How low can the lattice energy of rigid-ion MnFCl be, over all crystal structures?

Ions are modelled as classical hard spheres with central point charges: Mn²⁺ of radius 0.85 Å, F⁻ of radius 1.35 Å and Cl⁻ of radius 1.8 Å. Two ions that don't overlap have the energy Z_i Z_j/r, with r in Å, so the unit is e²/(4πε₀ Å), about 14.4 eV. The radii only define a model, which needn't reproduce a real compound. Bound E₀, the infimum of the Ewald energy per formula unit over all periodic arrangements with the composition MnFCl, at any density and with any cell.

Bounds are rounded outwards (lower ones down, upper ones up), and the separate crystals' energies up. Gaps come from the printed bounds, as does the final percentage saved, which is rounded up.

Onsager spreads each charge over its ion's surface. By Newton's theorem no pair energy changes, and the total with the self-energies Z²/(2R) is a nonnegative field energy. So E₀ ≥ −(4/0.85 + 1/1.35 + 1/1.8)/2 ≈ −(4.7059 + 0.7407 + 0.5556)/2 ≥ −3.01. Shells of like sign may overlap, since that only lowers their repulsion. So the cations' shells can grow by δ if the anions' shrink by δ. The best δ solves 4/(0.85 + δ)² = 1/(1.35 − δ)² + 1/(1.8 − δ)², and δ = 0.53 gives E₀ ≥ −(4/1.38 + 1/0.82 + 1/1.27)/2 ≈ −(2.8986 + 1.2195 + 0.7874)/2 ≥ −2.453.

The contact distances are Mn–Mn 1.7, Mn–F 2.2, Mn–Cl 2.65, F–F 2.7, F–Cl 3.15, Cl–Cl 3.6, and the radius ratios are 0.63 and 0.47. Each structure type (or its antitype) below has its free parameters tuned within a range and is shrunk until ions touch. Only the nearest shells are listed.
type | F around Mn | Cl around Mn | touching, to 0.5% | volume (Å³) | E, at most
PbFCl (c/a = 1.94) | 4 at 2.20, 8 at 4.41 | 4 at 3.05, 1 at 3.60 | Mn–F, F–F, F–Cl, Cl–Cl | 53.9 | −1.943
half-Heusler | 4 at 2.73, 12 at 5.22 | 4 at 2.73, 12 at 5.22 | F–Cl | 62.5 | −1.847
The first is P4/nmm (origin choice 1) with a = 3.819 and c/a = 1.936, Mn at (0, 1/2, 0.148), F at (0, 0, 0), Cl at (0, 1/2, 0.661). Separate crystals, (1/2) MnF₂ (rutile type, −2.186 each) + (1/2) MnCl₂ (rutile type, −1.804 each), give −1.995, which is lower.
The PbFCl type lies 0.51 above the better smearing bound. No shells overlap in it, so all of that is field energy.

More generally, replace each pair energy by a smooth h_ij(r) that is no larger beyond contact. If the matrix of Fourier transforms ĥ_ij(k) is positive semidefinite, the sum of h over all pairs and self-pairs is a sum of squares over k, so E₀ ≥ −[h_MnMn(0) + h_FF(0) + h_ClCl(0)]/2. A semidefinite program takes h_ij as a Gaussian-smoothed pair energy plus a polynomial in r² times a Gaussian, and interval arithmetic verifies it. Its dual is the relaxed optimum, a set of neighbour shells (uncertified, and counted only above 0.02 neighbours) that no crystal need have. Gaps are relative to the best lattice energy found.
method | F touching Mn | Cl touching Mn | h_MnMn(0), h_FF(0), h_ClCl(0) | lower bound | gap | seconds (per Gaussian width)
ionic radii | – | – | 4.706, 0.741, 0.556 | −3.01 | 51% | –
shifted radii | – | – | 2.899, 1.220, 0.787 | −2.453 | 23% | –
degree 3 | 5.19 | 4.1 | 2.387, 1.243, 0.787 | −2.209 | 11% | 0.7
degree 7 | 4.35 | 3.49 | 2.235, 1.219, 0.791 | −2.123 | 6.4% | 1.0
degree 15 | 4.3 | 3.32 | 2.228, 1.219, 0.783 | −2.115 | 6.0% | 2.2
degree 23 | 4.29 | 3.31 | 2.228, 1.219, 0.783 | −2.115 | 6.0% | 3.7
So −2.115 ≤ E₀ ≤ −1.995.

nearest shells | relaxed optimum | PbFCl type
Mn around Mn | 13 at 3.90, 16.4 at 6.19 | 4 at 3.48, 4 at 3.82
F around Mn | 4.29 at 2.20, 8.7 at 3.93 | 4 at 2.20, 8 at 4.41
Cl around Mn | 3.31 at 2.65, 5.32 at 4.42 | 4 at 3.05, 1 at 3.60
F around F | 6.77 at 2.70, 10.8 at 4.20 | 4 at 2.70, 4 at 3.82
Cl around F | 7.56 at 3.15, 3.11 at 4.68 | 4 at 3.15, 8 at 4.95
Cl around Cl | 0.24 at 3.60, 11.3 at 5.16 | 4 at 3.60, 4 at 3.82
Without the hard cores between like charges, the bound falls to −2.202, and the optimum has F–F pairs at 2.17 and F–Cl pairs at 2.78.

So forming MnFCl from the separate crystals above can save at most 6.1% of their lattice energy.